Three-index conditions on a few orbitals: H₂BPH₂⁺, (5e, 6o)

The model geometry is planar C2v, with these bond lengths in Å: B–P 1.92; B–H1, B–H2 1.19; P–H3, P–H4 1.40. Angles: H1–B–P 115°, H3–P–B 125°. H is the Coulomb Hamiltonian of 5 electrons in the 6 natural orbitals of a ²B₁ CASSCF/def2-SVP solution, with 9 inner orbitals (6 a₁, 1 b₁, 2 b₂) kept full. This finite model is defined by its integrals in double precision, and its lower bounds say nothing about the continuum.

Orbitals (C2v labels; main atomic weights; outer means beyond the valence shells):
1 (a₁): σ(P–H); H3/H4 1s 38%, P 3p 29%
2 (b₂): σ(P–H); H3/H4 1s 49%, P 3p 48%
3 (b₁): P 3pπ
4 (a₁): σ*(P–H); H3/H4 1s 55%, P 3s 26%
5 (b₂): σ*(P–H); P 3p 48%, H3/H4 1s 48%
6 (b₁): outer P d

The determinant Φ with occupations |221000⟩ and unpaired spins up lies at −367.2965 hartree. E is H's lowest doublet eigenvalue, in millihartree (mEh) from there, and −E will be called the correlation energy. On which orbitals must T1 and T2′ be imposed to mend the DQG lower bound?

Energy bounds are rounded outwards (lower ones down, upper ones up). The gaps and percentages that follow come from the printed numbers.

⟨H⟩ is linear in the one- and two-electron density matrices (the moments), so its minimum under conditions that every state obeys is a lower bound, here certified in interval arithmetic. The minimizing moments are called the optimum. With annihilators a, occupations n = a†a and their total N, ⟨B†B⟩ ≥ 0 for any linear combination B of monomials aa (D), a†a† (Q) or a†a (G). For aaa (T1) or a†aa (T2), the three-electron terms cancel in ⟨B†B + BB†⟩ ≥ 0. T2′ is ⟨B†B + CC†⟩ ≥ 0, where C is of type a†aa and B adds single annihilators to it. With S_z = S = 1/2, the sum rules are ⟨X(N↑ − 3)⟩ = ⟨X(N↓ − 2)⟩ = ⟨XS₊⟩ = 0 for X = 1 or a†a.

Full CI (54 ²B₁ functions) gives a state Ψ with the leading weights |221000⟩ 0.974, |111110⟩ 0.0085, |201200⟩ 0.0045, |201020⟩ 0.0033, |121100⟩ 0.0030, |021200⟩ 0.0030 and occupations 1.978, 1.974, 1.000, 0.027, 0.018, 0.003. Ψ proves E ≤ −35.3671 and is numerically exact, so a lower bound's gap to that is its own slack. DQG gives E ≥ −38.23 in 0.3 s, a gap of 2.8629 mEh, or 8.1% of the correlation energy.

Restricted to k orbitals, T1 and T2′ are matrices with one row for each operator, or C(2k,3) + 2k C(2k,2) + 2k rows. The DQG optimum, with (uncertified) occupations 1.976, 1.972, 0.999, 0.027, 0.020, 0.006, violates them by over 10⁻⁵ on 0 of the 15 pairs, 12 of the 20 triples and 15 of the 15 quadruples of orbitals. An eigenvalue is the least value of a condition's mean square over B with coefficients of norm 1. Each line below adds the conditions on one of the most violated sets to DQG, or on all sets of a size at once, as separate matrices.
orbitals | rows | lowest eigenvalue | E ≥ | DQG gap closed
{1,3,4} | 116 | −0.0016 | −38.19 | 1.4%
{1,3,6} | 116 | −0.0015 | −38.05 | 6.3%
{1,2,4} | 116 | −0.0014 | −38.17 | 2.1%
{1,3,4,6} | 288 | −0.0043 | −37.162 | 37%
{1,2,4,5} | 288 | −0.0030 | −36.623 | 56%
{2,3,4,6} | 288 | −0.0024 | −38.12 | 3.8%
{2,3,5,6} | 288 | −0.0021 | −37.98 | 8.7%
all pairs | 480 | – | −38.23 | 0%
all triples | 2320 | – | −37.87 | 13%
all quadruples | 4320 | – | −35.994 | 78%

Now grow the best of those quadruples, 1, 2 [σ(P–H)] and 4, 5 [σ*(P–H)], by adding each time the orbital that exposes the lowest eigenvalue. The DQG optimum violates T1 on the set. For B = a₅↑a₄↑a₂↑ (braces are anticommutators), {B†, B} = n₂↑n₄↑n₅↑ + (1−n₂↑)(1−n₄↑)(1−n₅↑) = 1 − n₂↑ − n₄↑ − n₅↑ + n₂↑n₄↑ + n₂↑n₅↑ + n₄↑n₅↑ has the mean 0.0001 in Ψ, but −0.0008 in that optimum.
The DQG optimum violates T2′ on the set. Take B₁ = a†₂↑a₅↑a₁↓ and B₂ = a†₁↑a₄↑a₁↓.
rounded mean of | Ψ | DQG
{B₁†, B₁} = n₁↓(1−n₂↑)n₅↑ + (1−n₁↓)n₂↑(1−n₅↑) = n₂↑ − n₁↓n₂↑ + n₁↓n₅↑ − n₂↑n₅↑ | 0.0109 | 0.0108
{B₂†, B₂} = (1−n₁↑)n₁↓n₄↑ + n₁↑(1−n₁↓)(1−n₄↑) | 0.0058 | 0.0030
{B₁†, B₂} = −[n₁↓ + (1−n₁↓)]a†₁↑a†₅↑a₄↑a₂↑ = −a†₁↑a†₅↑a₄↑a₂↑ | −0.0058 | −0.0066
In the last column the cross term's size exceeds the Cauchy–Schwarz limit √(0.0108×0.0030) = 0.0057. For B = B₁ + 2B₂, ⟨B†B + BB†⟩ = 0.0108 + 4×0.0030 − 4×0.0066 = −0.0036, against 0.0109 in Ψ. With 288 rows on {1,2,4,5} (0.6 s), E ≥ −36.623: 56% of the DQG gap is closed.

Adding orbital 3 or 6 would expose an eigenvalue of −0.0017 or −0.0015, so 3 [P 3pπ] is next. The previous optimum violates T1 on the enlarged set. For B = a₅↑a₄↑a₃↑, {B†, B} = n₃↑n₄↑n₅↑ + (1−n₃↑)(1−n₄↑)(1−n₅↑) = 1 − n₃↑ − n₄↑ − n₅↑ + n₃↑n₄↑ + n₃↑n₅↑ + n₄↑n₅↑ has the mean 0.0003 in Ψ, but −0.0007 in that optimum.
The previous optimum violates T2′ on the enlarged set. Take B₁ = a†₃↓a₄↓a₂↑ and B₂ = a†₃↑a₂↑a₁↑.
rounded mean of | Ψ | optimum
{B₁†, B₁} = n₂↑(1−n₃↓)n₄↓ + (1−n₂↑)n₃↓(1−n₄↓) = n₃↓ − n₂↑n₃↓ + n₂↑n₄↓ − n₃↓n₄↓ | 0.0054 | 0.0054
{B₂†, B₂} = n₁↑n₂↑(1−n₃↑) + (1−n₁↑)(1−n₂↑)n₃↑ | 0.0035 | 0.0018
{B₁†, B₂} = −[n₂↑ + (1−n₂↑)]a†₃↑a†₄↓a₃↓a₁↑ = −a†₃↑a†₄↓a₃↓a₁↑ | 0.0036 | 0.0040
In the last column the cross term's size exceeds the Cauchy–Schwarz limit √(0.0054×0.0018) = 0.0031. For B = B₁ − 2B₂, ⟨B†B + BB†⟩ = 0.0054 + 4×0.0018 − 4×0.0040 = −0.0034, against 0.0050 in Ψ. With 580 rows on {1,2,3,4,5} (1.0 s), E ≥ −36.297: 68% of the DQG gap is closed.

Orbital 6 [outer P d] comes last. The previous optimum violates T1 on the enlarged set. Take B₁ = a₄↑a₂↑a₁↑ and B₂ = a₆↑a₃↑a₂↑.
rounded mean of | Ψ | optimum
{B₁†, B₁} = n₁↑n₂↑n₄↑ + (1−n₁↑)(1−n₂↑)(1−n₄↑) = 1 − n₁↑ − n₂↑ − n₄↑ + n₁↑n₂↑ + n₁↑n₄↑ + n₂↑n₄↑ | 0.00243 | 0.00230
{B₂†, B₂} = n₂↑n₃↑n₆↑ + (1−n₂↑)(1−n₃↑)(1−n₆↑) | 0.00126 | 0.00081
{B₁†, B₂} = −[n₂↑ + (1−n₂↑)]a†₁↑a†₄↑a₆↑a₃↑ = −a†₁↑a†₄↑a₆↑a₃↑ | −0.00163 | −0.00172
In the last column the cross term's size exceeds the Cauchy–Schwarz limit √(0.00230×0.00081) = 0.00136. For B = B₁ + 2B₂, ⟨B†B + BB†⟩ = 0.00230 + 4×0.00081 − 4×0.00172 = −0.00134, against 0.00095 in Ψ.
The previous optimum violates T2′ on the enlarged set. Take B₁ = a†₄↓a₆↑a₁↑, B₂ = a†₃↓a₆↑a₃↑ and B₃ = a†₆↓a₆↑a₃↑.
rounded mean of | Ψ | optimum
{B₁†, B₁} = n₁↑(1−n₄↓)n₆↑ + (1−n₁↑)n₄↓(1−n₆↑) = n₄↓ − n₁↑n₄↓ + n₁↑n₆↑ − n₄↓n₆↑ | 0.00517 | 0.00504
{B₂†, B₂} = n₃↑(1−n₃↓)n₆↑ + (1−n₃↑)n₃↓(1−n₆↑) | 0.00341 | 0.00322
{B₃†, B₃} = n₃↑n₆↑(1−n₆↓) + (1−n₃↑)(1−n₆↑)n₆↓ | 0.00112 | 0.00066
{B₁†, B₂} = −[n₆↑ + (1−n₆↑)]a†₁↑a†₃↓a₄↓a₃↑ = −a†₁↑a†₃↓a₄↓a₃↑ | 0.00361 | 0.00388
{B₁†, B₃} = −[n₆↑ + (1−n₆↑)]a†₁↑a†₆↓a₄↓a₃↑ = −a†₁↑a†₆↓a₄↓a₃↑ | −0.00135 | −0.00173
{B₂†, B₃} = −[n₃↑n₆↑ − (1−n₃↑)(1−n₆↑)]a†₆↓a₃↓ = (1 − n₃↑ − n₆↑)a†₆↓a₃↓ | −0.00041 | −0.00036
For B = B₁ − B₂ + B₃, the last column gives ⟨B†B + BB†⟩ = 0.00504 + 0.00322 + 0.00066 − 2×0.00388 − 2×0.00173 + 2×0.00036 = −0.00158, against 0.00060 in Ψ. With 1,024 rows on {1,2,3,4,5,6} (2.3 s), E ≥ −35.3738: 99.8% of the DQG gap is closed, and 0.0067 mEh (0.019% of the correlation energy) is left.

Leaving one orbital out loses part of the full gain, from DQG to T1 and T2′ on all orbitals:
orbital | occupation in Ψ | E ≥ | share of the full gain lost
1 [σ(P–H)] | 1.978 | −37.368 | 70%
2 [σ(P–H)] | 1.974 | −36.616 | 43%
3 [P 3pπ] | 1.000 | −36.149 | 27%
4 [σ*(P–H)] | 0.027 | −37.259 | 66%
5 [σ*(P–H)] | 0.018 | −36.740 | 48%
6 [outer P d] | 0.003 | −36.297 | 32%

So 4 of the 6 orbitals, with 28% of the rows, bring 56% of what all 6 gain.